Blume–Capel model on the triangular lattice, with J₁, J₂, J₃, h and D

The infinite triangular lattice consists of the integer points (x, y), with metric R² = x² + xy + y². Each site has a spin S = 0 or ±1, and H = Σ J SᵢSⱼ + Σ D Sᵢ² − Σ h Sᵢ, counting each pair once, with couplings labelled by symmetry class.

class | R² | example | pairs per site
1 | 1 | (0,0) to (1,0) | 3
2 | 3 | (0,0) to (1,1) | 3
3 | 4 | (0,0) to (2,0) | 3

Bound the ground-state energy per site, E₀, for (J₁, J₂, J₃, h, D) = (6, 7, 6, 8, 3), (20, 2, 2, 101, 32), (4, 1, 1, 34, 2), (3, 1, 1, 9, 7), (8, 3, 1, 37, 15), (6, 4, 3, 44, 15) and (5, 1, 1, 28, 3).

With spatial averages M = ⟨S⟩, Q = ⟨S²⟩ and C = ⟨SᵢSⱼ⟩, the energy per site is E = 3J₁C₁ + 3J₂C₂ + 3J₃C₃ − hM + DQ. An inequality that holds in every state of a small cluster can be averaged over all the cluster's symmetry images. That makes it a linear constraint on these moments in any configuration, periodic or not. Below, a, b, c, … are the values on a cluster's sites, in order, and brackets give the classes of their pairs. Each step adds a constraint that the last optimum violates, and minimizes E again. The steps were picked from a wider search, with the final certificate known.

For (6, 7, 6, 8, 3), E = −8M + 3Q + 18C₁ + 21C₂ + 18C₃. Term by term, E ≥ −65 at the moments (M, Q, C₁, C₂, C₃) = (1, 0, −1, −1, −1).
On the site a (0,0), the integer N = a has ⟨N⟩ = M and ⟨N²⟩ = Q, so N(N−1) ≥ 0 gives L₁ = −M + Q ≥ 0. It was −1 at the last optimum; now linear programming gives E ≥ −62 at (1, 1, −1, −1, −1).
On (0,0), (1,0) [in class 1], (a+b)(a+b−1) ≥ 0 gives L₂ = −M + Q + C₁ ≥ 0. It was −1; now E ≥ −54 at (0, 1, −1, −1, −1).
On the equilateral triangle a (2,0), b (0,1), c (1,2) [all pairs in class 2], ab + ac + bc ≥ −1 in all 3³ states, so L₃ = 1 + 3C₂ ≥ 0. It was −2; now E ≥ −40 at (0, 1, −1, −1/3, −1).
On (0,0), (2,0), (0,2) [all pairs in class 3], ab + ac + bc ≥ −1 in all 3³ states, so L₄ = 1 + 3C₃ ≥ 0. It was −2; now E ≥ −28 at (0, 1, −1, −1/3, −1/3).
On the regular hexagon a (1,0), b (2,0), c (0,1), d (2,1), e (0,2), f (1,2) [ab, ac, bd, ce, df, ef in class 1; ad, ae, bc, bf, cf, de in 2; af, be, cd in 3], N = a+b+c+d+e+f has ⟨N⟩ = 6M and ⟨N²⟩ = 6Q + 12C₁ + 12C₂ + 6C₃, so N(N−1) ≥ 0 gives L₅ = −M + Q + 2C₁ + 2C₂ + C₃ ≥ 0. It was −2; now E ≥ −11 at (−1, 1, −1/2, −1/3, −1/3).
On the sites of L₅, N = a+b+c+d+e+f has ⟨N⟩ = 6M and ⟨N²⟩ = 6Q + 12C₁ + 12C₂ + 6C₃, so N(N+1) ≥ 0 gives L₆ = M + Q + 2C₁ + 2C₂ + C₃ ≥ 0. It was −2; now E ≥ −10 at (0, 1, 0, −1/3, −1/3).
The certificate is E + 10 = L₃ + 3L₄ + (17/2)L₅ + (1/2)L₆ + 6(1 − Q), in which no term is negative. From above, a search of periodic cells suggests S = −1 where 2x − y ≡ 0, 1, 2, 3 mod 8; otherwise S = +1 (8-site cell). Per cell SᵢSⱼ sums to 0 over 24, −8 over 24 and −8 over 24 pairs, which matches the optimum, so E₀ = −10.
Relative to the ordering energy (a uniformly random configuration’s energy minus this one’s), 2 + 10 = 12, the gap went 458%, 433%, 367%, 250%, 150%, 8.3%, 0, and dropping one constraint reopens it to 17% (L₃), 50% (L₄), 94% (L₅) or 8.3% (L₆). For general couplings the multipliers are J₂ − J₁ on L₃, (2J₃ − J₁)/2 on L₄, (3J₁ + 2h)/4 on L₅, (3J₁ − 2h)/4 on L₆ and (3J₁ − 2D)/2 on (1 − Q). Varying J₃ alone, the proof holds for J₃ ≥ 3.

For (20, 2, 2, 101, 32), E = −101M + 32Q + 60C₁ + 6C₂ + 6C₃. With L₁ to L₆, E ≥ −70 at (1, 1, 0, 1/6, −1/3).
On (0,0), (1,0), (0,1) [all pairs in class 1], (a+b+c−1)(a+b+c−2) ≥ 0 gives L₇ = 2 − 9M + 3Q + 6C₁ ≥ 0. It was −4; now E ≥ −33 at (1, 1, 2/3, −1/3, −1/3).
On the sites of L₄, (a+b+c−1)(a+b+c−2) ≥ 0 gives L₈ = 2 − 9M + 3Q + 6C₃ ≥ 0. It was −6; now E ≥ −27 at (1, 1, 2/3, −1/3, 2/3).
On a (0,0), b (1,0), c (2,0), d (0,1), e (1,1) [ab, ad, bc, bd, be, ce, de in 1; ae, cd in 2; ac in 3], N = a+b+c+d+e has ⟨N⟩ = 5M and ⟨N²⟩ = 5Q + 14C₁ + 4C₂ + 2C₃, so (N−2)(N−3) ≥ 0 gives L₉ = 6 − 25M + 5Q + 14C₁ + 4C₂ + 2C₃ ≥ 0. It was −14/3; now E ≥ −22 at (1/3, 1/3, 0, 1/6, 0).
On a (0,0), b (1,0), c (2,0), d (0,1), e (1,1), f (0,2) [ab, ad, bc, bd, be, ce, de, df, ef in 1; ae, bf, cd in 2; ac, af, cf in 3], N = a+b+c+d+e+f has ⟨N⟩ = 6M and ⟨N²⟩ = 6Q + 18C₁ + 6C₂ + 6C₃, so (N−2)(N−3) ≥ 0 gives L₁₀ = 1 − 5M + Q + 3C₁ + C₂ + C₃ ≥ 0. It was −1/6; now E ≥ −43/2 at (1/2, 1/2, 1/6, 1/3, 1/6).
The certificate is E + 43/2 = (17/4)L₁ + (27/4)L₇ + (1/4)L₈ + (3/4)L₉ + 3L₁₀. Take S = +1 where x − y ≡ 0, 1 mod 4; otherwise S = 0 (4-site cell). Per cell SᵢSⱼ sums to 2 over 12, 4 over 12 and 2 over 12 pairs, which matches the optimum, so E₀ = −43/2.
Relative to the ordering energy, 64/3 + 43/2 = 257/6, the gap went 113%, 27%, 13%, 1.2%, 0, and dropping one constraint reopens it to 4.5% (L₁), 18% (L₇), 2.3% (L₈), 3.5% (L₉) or 1.2% (L₁₀). As M = 1/2 + (1/4)L₁ + (1/12)L₇ − (1/12)L₈ − (1/4)L₉ + L₁₀, any configuration within ε of E₀ has 1/2 − (1/3)ε ≤ M ≤ 1/2 + (1/3)ε.

For (4, 1, 1, 34, 2), E = −34M + 2Q + 12C₁ + 3C₂ + 3C₃. With L₁ to L₁₀, E ≥ −39/2 at (1, 1, 2/3, 5/6, 2/3).
On the sites of L₂, −a − b + ab ≥ −1 in all 3² states, so L₁₁ = 1 − 2M + C₁ ≥ 0. It was −1/3; now E ≥ −19 at (1, 1, 1, −1/3, 2/3).
On (0,0), (2,0) [in class 3], −a − b + ab ≥ −1 in all 3² states, so L₁₂ = 1 − 2M + C₃ ≥ 0. It was −1/3; now E ≥ −18 at (1, 1, 1, −1/3, 1).
On the sites of L₁₀, N = a+b+c+d+e+f has ⟨N⟩ = 6M and ⟨N²⟩ = 6Q + 18C₁ + 6C₂ + 6C₃, so (N−4)(N−5) ≥ 0 gives L₁₃ = 10 − 27M + 3Q + 9C₁ + 3C₂ + 3C₃ ≥ 0. It was −3; now E ≥ −15 at (1, 1, 1, 2/3, 1).
On the centred hexagon a (1,0), b (2,0), c (0,1), d (1,1), e (2,1), f (0,2), g (1,2) [ab, ac, ad, bd, be, cd, cf, de, df, dg, eg, fg in 1; ae, af, bc, bg, cg, ef in 2; ag, bf, ce in 3], N = a+b+c+d+e+f+g has ⟨N⟩ = 7M and ⟨N²⟩ = 7Q + 24C₁ + 12C₂ + 6C₃, so (N−5)(N−6) ≥ 0 gives L₁₄ = 30 − 77M + 7Q + 24C₁ + 12C₂ + 6C₃ ≥ 0. It was −2; now E ≥ −73/5 at (4/5, 4/5, 3/5, 2/3, 3/5).
The certificate is E + 73/5 = (27/5)L₁₁ + (6/5)L₁₂ + (1/5)L₁₃ + (1/5)L₁₄. Take S = 0 where x − y ≡ 0 mod 5; otherwise S = +1 (5-site cell). Per cell SᵢSⱼ sums to 9 over 15, 10 over 15 and 9 over 15 pairs, which matches the optimum, so E₀ = −73/5.
Relative to the ordering energy, 4/3 + 73/5 = 239/15, the gap went 31%, 28%, 21%, 2.5%, 0, and dropping one constraint reopens it to 6.5% (L₁₁), 2.5% (L₁₂), 0.42% (L₁₃) or 2.5% (L₁₄). The simpler choice of S = 0 where x − y ≡ 0 mod 3; otherwise S = +1 (3-site √3×√3 cell) has moments (2/3, 2/3, 1/3, 2/3, 1/3), so the certificate's nonzero term is L₁₄ = 4/3, and it lies (1/5)·(4/3) = 4/15 above the lower bound.

For (3, 1, 1, 9, 7), E = −9M + 7Q + 9C₁ + 3C₂ + 3C₃. With L₁ to L₁₄, E ≥ −6/7 at (5/42, 5/14, −5/21, 2/7, −1/3).
On the sites of L₁₂, (a+b)(a+b−1) ≥ 0 gives L₁₅ = −M + Q + C₃ ≥ 0. It was −2/21; now E ≥ −5/6 at (1/12, 5/12, −1/3, 1/3, −1/3).
On the sites of L₇, (a+b+c)(a+b+c−1) ≥ 0 gives L₁₆ = −M + Q + 2C₁ ≥ 0. It was −1/3; now E ≥ −1/2 at (1/4, 1/4, 0, 0, 0).
On the sites of L₁₄, N = a+b+c+2d+e+f+g has ⟨N⟩ = 8M and ⟨N²⟩ = 10Q + 36C₁ + 12C₂ + 6C₃, so (N−1)(N−2) ≥ 0 gives L₁₇ = 1 − 12M + 5Q + 18C₁ + 6C₂ + 3C₃ ≥ 0. It was −3/4; now E ≥ −2/7 at (1/7, 1/7, 0, 0, 0).
The certificate is E + 2/7 = (15/7)L₁ + (9/14)L₅ + (3/2)L₁₅ + (9/7)L₁₆ + (2/7)L₁₇. Take S = +1 where 2x − y ≡ 0 mod 7; otherwise S = 0 (7-site √7×√7 cell). Per cell SᵢSⱼ sums to 0 over 21, 0 over 21 and 0 over 21 pairs, which matches the optimum, so E₀ = −2/7.
Relative to the ordering energy, 14/3 + 2/7 = 104/21, the gap went 12%, 11%, 4.3%, 0, and dropping one constraint reopens it to 2.0% (L₁), 2.0% (L₅), 5.8% (L₁₅) or 4.3% (L₁₇). Dropping just L₁₆ costs nothing. For general couplings the multipliers are (21J₂ + 8h + 6D − 21J₁ − 42J₃)/14 on L₁, (21J₂ − 6h + 6D)/14 on L₅, (6J₃ − 3J₂)/2 on L₁₅, (21J₁ − 21J₂ − 12h + 12D)/14 on L₁₆ and (h − D)/7 on L₁₇. Varying h alone, the proof holds for 7 ≤ h ≤ 21/2. Below 7 the structure is beaten by S = 0 everywhere, with moments (0, 0, 0, 0, 0).

For (8, 3, 1, 37, 15), E = −37M + 15Q + 24C₁ + 9C₂ + 3C₃. With L₁ to L₁₇, E ≥ −932/131 at (46/131, 46/131, 10/393, −1/3, 1).
On the rhombus a (0,0), b (1,0), c (0,1), d (1,1) [ab, ac, bc, bd, cd in 1; ad in 2], N = a+b+c+d has ⟨N⟩ = 4M and ⟨N²⟩ = 4Q + 10C₁ + 2C₂, so (N−1)(N−2) ≥ 0 gives L₁₈ = 1 − 6M + 2Q + 5C₁ + C₂ ≥ 0. It was −80/131; now E ≥ −25/4 at (3/8, 3/8, 1/6, −1/3, 1/3).
On the centred triangle a (1,−1), b (−1,0), c (0,0), d (0,1) [ac, bc, cd in 1; ab, ad, bd in 2], N = a+b+c+d has ⟨N⟩ = 4M and ⟨N²⟩ = 4Q + 6C₁ + 6C₂, so (N−1)(N−2) ≥ 0 gives L₁₉ = 1 − 6M + 2Q + 3C₁ + 3C₂ ≥ 0. It was −1; now E ≥ −137/26 at (4/13, 4/13, 1/26, 1/26, 1/13).
On the sites of L₁₄, N = a+b+c+2d+e+f+g has ⟨N⟩ = 8M and ⟨N²⟩ = 10Q + 36C₁ + 12C₂ + 6C₃, so (N−2)(N−3) ≥ 0 gives L₂₀ = 3 − 20M + 5Q + 18C₁ + 6C₂ + 3C₃ ≥ 0. It was −6/13; now E ≥ −49/10 at (2/5, 2/5, 1/10, 1/10, 1/5).
On the sites of L₁₄, N = a+b+c+d+e+f+g has ⟨N⟩ = 7M and ⟨N²⟩ = 7Q + 24C₁ + 12C₂ + 6C₃, so (N−2)(N−3) ≥ 0 gives L₂₁ = 6 − 35M + 7Q + 24C₁ + 12C₂ + 6C₃ ≥ 0. It was −2/5; now E ≥ −29/6 at (1/3, 1/3, 1/18, 1/18, 2/9).
The certificate is E + 29/6 = (41/6)L₁ + (5/4)L₁₈ + (7/12)L₁₉ + (2/3)L₂₀ + (1/6)L₂₁. Take S = +1 where 2x − y ≡ 0, 2 mod 6; otherwise S = 0 (6-site cell). Per cell SᵢSⱼ sums to 1 over 18, 1 over 18 and 4 over 18 pairs, which matches the optimum, so E₀ = −29/6.
Relative to the ordering energy, 10 + 29/6 = 89/6, the gap went 15%, 9.6%, 2.9%, 0.45%, 0, and dropping one constraint reopens it to 5.6% (L₁), 1.1% (L₁₈), 2.6% (L₁₉), 0.82% (L₂₀) or 0.45% (L₂₁). As C₁ = 1/18 − (2/9)L₁ − (1/12)L₁₈ + (1/36)L₁₉ + (2/9)L₂₀ − (1/9)L₂₁, any configuration within ε of E₀ has 1/18 − (2/3)ε ≤ C₁ ≤ 1/18 + (1/3)ε.

For (6, 4, 3, 44, 15), E = −44M + 15Q + 18C₁ + 12C₂ + 9C₃. With L₁ to L₂₁, E ≥ −15/2 at (1/2, 1/2, 1/4, 1/12, 1/6).
On the sites of L₅, N = a+b+c+d+e+f has ⟨N⟩ = 6M and ⟨N²⟩ = 6Q + 12C₁ + 12C₂ + 6C₃, so (N−2)(N−3) ≥ 0 gives L₂₂ = 1 − 5M + Q + 2C₁ + 2C₂ + C₃ ≥ 0. It was −1/6; now E ≥ −7 at (2/5, 2/5, 2/15, 2/15, 1/15).
The certificate is E + 7 = 7L₁ + (1/2)L₈ + (1/2)L₂₁ + 3L₂₂. Take S = +1 where x − y ≡ 0, 1 mod 5; otherwise S = 0 (5-site cell). Per cell SᵢSⱼ sums to 2 over 15, 2 over 15 and 1 over 15 pairs, which matches the optimum, so E₀ = −7.
Relative to the ordering energy, 10 + 7 = 17, the gap went 2.9%, 0, and dropping one constraint reopens it to 6.4% (L₁), 0.74% (L₈), 0.98% (L₂₁) or 2.9% (L₂₂). For general couplings the multipliers are (22D − 3J₁ − 3J₂ − 24J₃ − 2h)/20 on L₁, (J₁ + J₂ + 8J₃ − h + D)/10 on L₈, (6h − 6J₁ − 21J₂ − 18J₃ − 6D)/5 on L₁₀, (9J₁ + 9J₂ + 12J₃ − 4h + 4D)/20 on L₂₁ and (9J₂ + 6h − 21J₁ − 18J₃ − 6D)/10 on L₂₂. Varying D alone, the proof holds for 25/2 ≤ D ≤ 15.

For (5, 1, 1, 28, 3), E = −28M + 3Q + 15C₁ + 3C₂ + 3C₃. With L₁ to L₂₂, E ≥ −115/12 at (7/12, 11/12, 1/6, 1/3, 1/6).
On a (0,0), b (1,0), c (2,0), d (0,1), e (1,1), f (0,2), add these lines, whose means follow the arrows:
  −3(a + b + c + d + e + f) → −18M
  ab + ad + bc + bd + be + ce + de + df + ef → 9C₁
  ae + bf + cd → 3C₂
  ac + af + cf → 3C₃
Over 3⁶ states the least sum is −7, so L₂₃ = 7 − 18M + 9C₁ + 3C₂ + 3C₃ ≥ 0. It was −1/2; now E ≥ −86/9 at (5/9, 7/9, 1/9, 5/9, 1/9).
On a cluster of 6 sites, optimized weights (not listed), checked on all 3⁶ states, give L₂₄ = 28 − 95M + 15Q + 56C₁ + 10C₂ + 6C₃ ≥ 0. It was −2/3; now E ≥ −85/9 at (4/9, 8/9, −1/9, 7/9, −1/9).
The certificate is E + 85/9 = (1/2)L₁₀ + (5/3)L₁₁ + (2/3)L₁₂ + (5/18)L₂₃ + (1/6)L₂₄. Take S = 0 at (0,0); S = −1 at (1,1), (2,2); otherwise S = +1, with periods (3,0), (0,3) (9-site 3×3 cell). Per cell SᵢSⱼ sums to −3 over 27, 21 over 27 and −3 over 27 pairs, which matches the optimum, so E₀ = −85/9.
Relative to the ordering energy, 2 + 85/9 = 103/9, the gap went 1.2%, 0.97%, 0, and dropping one constraint reopens it to 0.60% (L₁₁), 1.2% (L₂₃) or 0.97% (L₂₄). Dropping just L₁₀ or L₁₂ costs nothing. The simpler choice of S = −1 where x − y ≡ 0 mod 3; otherwise S = +1 (3-site √3×√3 cell) has moments (1/3, 1, −1/3, 1, −1/3), so the certificate's nonzero term is L₂₄ = 2/3, and it lies (1/6)·(2/3) = 1/9 above the lower bound.

The searches whose results were kept took 0.5 s.